Thermal correlation of the spin-½ XXZ model on the sodalite net at T = 16

The infinite sodalite net has sites A to F in each cell (x,y,z). The bonds are A–B, A–C, A–D(1,0,0), A–E(0,0,−1), B–C(0,1,0), B–D, B–F(0,0,−1), C–E, C–F(1,0,0), D–E(0,1,0), D–F, E–F and their translates, where a bare letter means cell 0. Each site has Pauli matrices X, Y, Z, and H is the sum of −XᵢXⱼ − YᵢYⱼ − 2 ZᵢZⱼ over bonds. Bound ⟨Z₁Z₂⟩, where spin 1 is on A and spin 2 is on B, in any equilibrium state at temperature T = 16 that has all of H's symmetries.

Bounds are rounded outwards (lower ones down, upper ones up), unless marked "about". Gaps come from the printed numbers.

In equilibrium no local operator a can lower the free energy, which gives the energy–entropy balance ⟨a†[H,a]⟩/T ≥ ⟨a†a⟩ ln(⟨a†a⟩/⟨aa†⟩). The right side is convex, and so at least its tangent (1 + t)⟨a†a⟩ − c⟨aa†⟩ whenever c ≥ eᵗ.

Number the nearby sites 3 = C, 4 = D(1,0,0), 5 = E(0,0,−1), 6 = C(0,1,0), 7 = D, 8 = F(0,0,−1). Then [H, X₁] = 2iZ₁Y₂ − 4iY₁Z₂ + 2iZ₁Y₃ − 4iY₁Z₃ + 2iZ₁Y₄ − 4iY₁Z₄ + 2iZ₁Y₅ − 4iY₁Z₅ and [H, Z₁] = 2iY₁X₂ − 2iX₁Y₂ + 2iY₁X₃ − 2iX₁Y₃ + 2iY₁X₄ − 2iX₁Y₄ + 2iY₁X₅ − 2iX₁Y₅, and so on. Symmetry, with complex conjugation, reduces the averages needed below to m₁ = ⟨Z₁Z₂⟩, m₂ = ⟨X₁X₂⟩, m₃ = ⟨Z₂Z₃⟩, m₄ = ⟨Z₂Z₅⟩, m₅ = ⟨X₂X₃⟩ and m₆ = ⟨X₂X₅⟩. Each inequality is scaled to whole numbers.

For a lower bound:
a = X₁X₂ − Y₁Y₂ has ⟨a†a⟩ = 2 + 2m₁, ⟨aa†⟩ = 2 + 2m₁ and ⟨a†[H,a]⟩ = 48m₁ + 24m₂ + 32m₃ + 16m₄, and with t = 0, c = 1 gives 6m₁ + 3m₂ + 4m₃ + 2m₄ ≥ 0.
a = X₂ + X₁ + iY₁Z₂ has ⟨a†a⟩ = 3 − 2m₁ + 4m₂, ⟨aa†⟩ = 3 + 2m₁ and ⟨a†[H,a]⟩ = −4 + 44m₁ + 24m₂ − 16m₃ − 8m₄ + 8m₅ + 4m₆, and with t = 1/8, c = 17/15 gives −27 + 872m₁ − 360m₂ − 120m₃ − 60m₄ + 60m₅ + 30m₆ ≥ 0.
a = X₂ − X₁ − iY₁Z₂ + iZ₁Y₂ has ⟨a†a⟩ = 4 − 4m₁ − 8m₂, ⟨aa†⟩ = 4 + 4m₁ and ⟨a†[H,a]⟩ = −24 + 72m₁ + 96m₂ − 32m₃ − 16m₄ − 32m₅ − 16m₆, and with t = −1/4, c = 11/14 gives −19 + 149m₁ + 168m₂ − 28m₃ − 14m₄ − 28m₅ − 14m₆ ≥ 0.
Added with weights 77, 2, 3, these make −111 + 2653m₁ + 15m₂ − 16m₃ − 8m₄ + 36m₅ + 18m₆ ≥ 0. As no m exceeds 1 in size, m₁ ≥ 18/2653, about 0.007.

For an upper bound:
a = X₁X₂ + Y₁Y₂ has ⟨a†a⟩ = 2 − 2m₁, ⟨aa†⟩ = 2 − 2m₁ and ⟨a†[H,a]⟩ = 48m₁ + 24m₂ − 32m₃ − 16m₄, and with t = 0, c = 1 gives 6m₁ + 3m₂ − 4m₃ − 2m₄ ≥ 0.
a = X₂ + X₁ − iY₁Z₂ − iZ₁Y₂ has ⟨a†a⟩ = 4 + 4m₁, ⟨aa†⟩ = 4 − 4m₁ + 8m₂ and ⟨a†[H,a]⟩ = 8 + 56m₁ + 48m₂ + 32m₃ + 16m₄, and with t = 1/2, c = 5/3 gives 7 − 55m₁ + 98m₂ + 12m₃ + 6m₄ ≥ 0.
a = X₂ − X₁ + iY₁Z₂ − iZ₁Y₂ has ⟨a†a⟩ = 4 + 4m₁, ⟨aa†⟩ = 4 − 4m₁ − 8m₂ and ⟨a†[H,a]⟩ = 24 + 72m₁ + 48m₂ + 32m₃ + 16m₄, and with t = 1, c = 11/4 gives 9 − 29m₁ − 38m₂ + 4m₃ + 2m₄ ≥ 0.
Added with weights 67, 11, 34, these make 383 − 1189m₁ − 13m₂ ≥ 0. As no m exceeds 1 in size, m₁ ≤ 396/1189, about 0.333.

Imposing this for every a on k connected sites, at 12 equally spaced t up to ±0.6875, with stationarity and positive density matrices on k + 1 sites, is a semidefinite program. Gaps are relative to a 14-site cluster's uncertified 0.12.
k | shapes of k sites | unknown averages | m₁ ≥ | m₁ ≤ | gap | time
1 | 1 | 2 | −0.336 | 1.000 | 1113% | 0.09 s
2 | 1 | 6 | 0.039 | 0.307 | 223% | 0.1 s
3 | 2 | 55 | 0.070 | 0.233 | 136% | 2 s

At k = 3, the range is [−1.000, 1.000] without the balance inequalities, [0.069, 0.623] with only the negative t, [0.064, 0.235] with only the positive t, and [0.068, 0.242] with four t up to ±0.5625. Leaving out stationarity changes neither end by as much as 0.001. At other temperatures, with the t spaced to suit, it is [0.027, 0.036] at T = 64, [0.047, 0.084] at T = 32, [0.073, 0.627] at T = 8 and [0.020, 0.955] at T = 4.